A moment bootstrap for the t–J model on the kagome lattice at n = 7/9

Spin-½ electrons move on an infinite two-dimensional lattice with sites A, B and C in each cell, and the operators c are projected so that no site is doubly occupied. Each cell's bonds, with the far end's cell offset in brackets, are A–B, A–C, B–C, B–A(1,0), C–A(0,1), B–C(1,−1). Each site has four bonds.

  H = Σ_bonds [−t T_ij + J(S_i·S_j − (1/4) n_i n_j)],

with T_ij = Σ_σ (c†_iσ c_jσ + h.c.), n_i = n_i↑ + n_i↓ and S_i the spin at i. Here t = −1 and J = 1. There are n = 7/9 electrons per site, or 7/3 per cell, and e is the ground-state energy per site. Which families of operators raise the lower bound on e most?

Bounds on e are rounded outwards (lower ones down, upper ones up), and a tiny safety margin can shift even round values. Gaps and percentages come from the rounded bounds.

For any operators O_a, the matrix ⟨O_a† O_b⟩ is positive semidefinite. The expectation values (moments) of a ground state averaged over the symmetries of H obey this. So the least energy of all symmetric moments that do, and that have the given density, is a lower bound, which a sum of squares certifies. Sites are named by position, so B10 is site B of cell (1,0). The equation of motion
  [c↑(A11), H] = [c↑(B01) + c↑(C10) + c↑(B11) + c↑(C11)] − 0.25 [n(B01) + n(C10) + n(B11) + n(C11)] c↑(A11) + 0.5([S(B01) + S(C10) + S(B11) + S(C11)]·σ c(A11))↑ − 0.5 n(A11) [c↑(B01) + c↑(C10) + c↑(B11) + c↑(C11)] + (S(A11)·σ [c(B01) + c(C10) + c(B11) + c(C11)])↑
suggests which O to try, with σ the Pauli matrices.

Positive density matrices on single bonds, kept throughout, give e ≥ −2.0001. At that optimum the amplitudes g = ⟨c†_i↑ c_j↑⟩ around a site have Σg² = 4 × 0.111² ≈ 0.049, within Pauli's limit ⟨n↑⟩(1 − ⟨n↑⟩) = 0.389 × 0.611 ≈ 0.238. Operators are taken from windows: those of radius 0 to 5, counted in bonds, around the sites A00 B00 hold 2, 7, 17, 32, 52 and 75 sites. Taking as O every c_i and c†_i in the largest window gains nothing at this precision. That optimum has Σg² = 4 × 0.111² ≈ 0.049. The site is empty, spin up or spin down with probabilities 0.222, 0.389 and 0.389, and Cauchy–Schwarz limits Σg² to 0.222 × 0.389 ≈ 0.086.

Upper bounds come from trial states. Uncorrelated sites, filled at random, have energy −49/162. A Fermi sea with one fixed spin direction on each site in a tripled cell (a net spin of 0.15 per site, densities that differ by up to 0.33 on equivalent sites) gives e ≤ −0.8400. Separate strips holding 8/9 of the bonds, in matrix-product states of bond dimension 120, give e ≤ −1.0546. A gap is the distance from a lower bound to −1.0546, relative to the energy −49/162 + 1.0546 ≈ 0.7521 gained over the uncorrelated sites.

Each round now tries every remaining family and keeps the best. One-site operators fill the window of radius 2, and the others that of radius 1, which has 9 bonds. Here a pair i, j is a bond; a triple i, j, k is any three connected sites; l is two bonds from i; ñ_i = n_i − 2/3. Adjoints and all spin components are included. The 5-site ρ is the density matrix of the sites A01 B01 C01 C10 A11. Each entry is the rise of the rounded lower bound, in percent of the distance 0.9455 from −2.0001 to the upper bound, and 0 stands for anything under 0.05.
family | new moments at first | round 1 | round 2 | round 3
{n_i, S_i, c†_i c_j} | 98 | 61.4 | 0.9 | kept
c_i c_j | 22 | 0 | 0 | 0
ñ_i c_j | 141 | 2.4 | 0 | 0
S_i c_j | 171 | 74.8 | 0 | 0
S_i S_j | 29 | 26.2 | 0 | 0.1
c†_i c_j c_k | 977 | 0.7 | 0.1 | 0
ñ_i ñ_j c_k | 467 | 2.3 | 0 | 0
c_i c_j c_k | 150 | 0 | 0 | 0
c†_i c_l | 44 | 0 | 0 | 0.3
c_i c_l | 30 | 0 | 0 | 0
S_i c_l | 255 | 0 | 0 | 0
5-site ρ | 182 | 83.7 | kept | kept
Most of what S_i c_j offered in round 1 is also supplied by 5-site ρ. Most of what {n_i, S_i, c†_i c_j} offered in round 1 is also supplied by 5-site ρ.

In the ladder each row adds to those above it. The last columns are some uncertified means at one optimum. Sums and limits use their unrounded values.
added | moments | largest matrix | seconds for this solve alone | lower bound | gap | T_ij | S_i·S_j | n_i n_j | Σg² | its Cauchy–Schwarz limit
bonds only | 4 | 2 | <0.1 | −2.0001 | 126% | −0.444 | −0.417 | 0.556 | 0.049 | 0.086
c_i | 59 | 75 | 0.1 | −2.0001 | 126% | −0.444 | −0.417 | 0.556 | 0.049 | 0.086
5-site ρ | 241 | 75 | 0.4 | −1.2088 | 21% | −0.314 | −0.150 | 0.559 | 0.025 | 0.086
{n_i, S_i, c†_i c_j} | 315 | 75 | 0.4 | −1.2001 | 19% | −0.278 | −0.182 | 0.561 | 0.019 | 0.086
c†_i c_l | 421 | 75 | 0.5 | −1.1971 | 19% | −0.282 | −0.176 | 0.562 | 0.020 | 0.086
A spin with four neighbours has Σ_j S_i·S_j ≥ −1.5. In the row 'c_i', a site holds a spin with probability 0.778, which allows −1.167, yet the sum is −1.667. The later rows respect this to 0.01.

From the bound −1.1971 after round 3, leaving out 5-site ρ costs 0.2051; {n_i, S_i, c†_i c_j} costs 0.0117; c†_i c_l costs 0.0030; c_i costs next to nothing.

The gap 0.1425 of the best bound splits among the terms of H by the difference of their uncertified means:
term | coefficient per site | mean in the bound | in the best trial state | part of the gap
T_ij | 2 | −0.2819 | −0.2613 | 0.0412
S_i·S_j | 2 | −0.1762 | −0.1218 | 0.1088
n_i n_j | −0.5 | 0.5616 | 0.5767 | −0.0076
These approximate parts add up to 0.1424.

Result: −1.1971 ≤ e ≤ −1.0546, a gap of 19%. The best mean-field energy found, −0.8400, is too high by 0.2146 to 0.3571.